Densest packings on the fluorite lattice that avoid given separations

The infinite fluorite lattice has sites (0,0,0) of type A and (1,1,−1), (1,1,1) of type B, repeated with periods (2,2,0), (2,0,2) and (0,2,2), with metric R² = x² + y² + z². Each site has an occupation n = 0 or 1. Pairs fall into symmetry classes, and no two particles may form a pair of an excluded class.

class | R² | example | pairs per site
2 | 4 | (−1,1,1) to (1,1,1), B–B | 2
3′ | 8 | (0,0,0) to (2,2,0), A–A | 2
4 | 11 | (0,0,0) to (3,1,1), A–B | 8
5′ | 12 | (−1,−1,−1) to (1,1,1), B–B, a site at its midpoint | 4/3
6 | 16 | (−3,1,1) to (1,1,1), B–B | 2

Bound the greatest density θ of this hard-core gas, over all configurations, when the excluded classes are {2, 4}, {2, 3′, 4}, {2, 3′, 4, 5′} or {2, 3′, 4, 5′, 6}.

An inequality that holds in every state of a small cluster can be averaged over all the cluster's symmetry images. That makes it a linear constraint on θ = ⟨n⟩ in any configuration, periodic or not. Below, a, b, c, … are the values on a cluster's sites, in order, and brackets give the classes of their pairs. In terms of the densities on each type of site, θ = (θ_A + 2θ_B)/3.

Excluding {2, 4}.
On the pair a (0,0,0), b (3,1,1) [types AB; excluded], ⟨(1−a)(1−b)⟩ = 1 − θ_A − θ_B ≥ 0. Hence θ ≤ 2/3.
On (−1,1,1), (1,1,1) [types BB; excluded], ⟨(1−a)(1−b)⟩ = 1 − 2θ_B ≥ 0. With the constraints so far, θ ≤ 1/2.
On the triangle a (0,0,0), b (3,−1,1), c (3,1,1) [types ABB; all pairs excluded], only one particle fits, so 1 − θ_A − 2θ_B ≥ 0. With the constraints so far, θ ≤ 1/3.
With particles only where x + y + z ≡ 1 mod 4 (3-site cell, space group F-43m), θ = 1/3 is attained.

Excluding {2, 3′, 4}. The bound θ ≤ 1/3 still holds.
With the same packing, θ = 1/3 is attained.

Excluding {2, 3′, 4, 5′}. The bound θ ≤ 1/3 still holds.
With the same packing, θ = 1/3 is attained.

Excluding {2, 3′, 4, 5′, 6}.
On a (2,0,−2), b (−1,−1,−1), c (1,−1,−1), d (−1,1,−1), e (1,1,−1), f (2,−2,0), g (0,0,0), k (2,2,0), l (−1,−1,1), m (1,−1,1), o (3,−1,1), p (−1,1,1), r (1,1,1), s (3,1,1), t (0,−2,2), u (2,0,2), v (0,2,2) [types ABBBBAAABBBBBBAAA], add these lines, whose means follow the arrows:
  −(f + k + t + v) − 2(g + u) → −8θ_A
  −2(o + s) → −4θ_B
  2(ou + su) + fo + ks − (ac + ae + fm + kr + mt + rv) → 0, in a further class 1, with R² = 3
  2(ov + st) − (al + ap + bv + dt) → 0, in a further class 7, with R² = 19
Over 190 allowed states the least sum is −2, so 1 − 4θ_A − 2θ_B ≥ 0. That gains nothing yet.
On a (1,−1,−1), b (−1,1,−1), c (1,1,−1), d (3,1,−1), e (1,3,−1), f (−1,−1,1), g (1,−1,1), k (3,−1,1), l (−1,1,1), m (3,1,1), o (−1,3,1), p (1,3,1), r (3,3,1), s (1,−1,3), t (−1,1,3), u (1,1,3), v (3,1,3), w (1,3,3) [types BBBBBBBBBBBBBBBBBB], add:
  −2(c + g + l + m + p + u) → −12θ_B
  cg + cl + cm + cp + gl + gm + gu + lp + lu + mp + mu + pu − (ad + ak + be + bo + dk + eo + fs + ft + rv + rw + st + vw) → 0, in a further class 3, with R² = 8
Over 691 allowed states the least sum is −3, so 1 − 4θ_B ≥ 0. With the constraints so far, θ ≤ 5/24.
With particles only at (0,0,0), (1,1,1), (3,3,1), (3,1,3), (1,3,3), with periods (4,4,0), (4,0,4), (0,4,4) (24-site cell, space group F-43m), θ = 5/24 is attained.

excluded classes | sites in the largest cluster that the bound uses | upper bound | packing's density | gap relative to that density
{2, 4} | 3 | 1/3 | 1/3 | 0
{2, 3′, 4} | 3 | 1/3 | 1/3 | 0
{2, 3′, 4, 5′} | 3 | 1/3 | 1/3 | 0
{2, 3′, 4, 5′, 6} | 18 | 5/24 | 5/24 | 0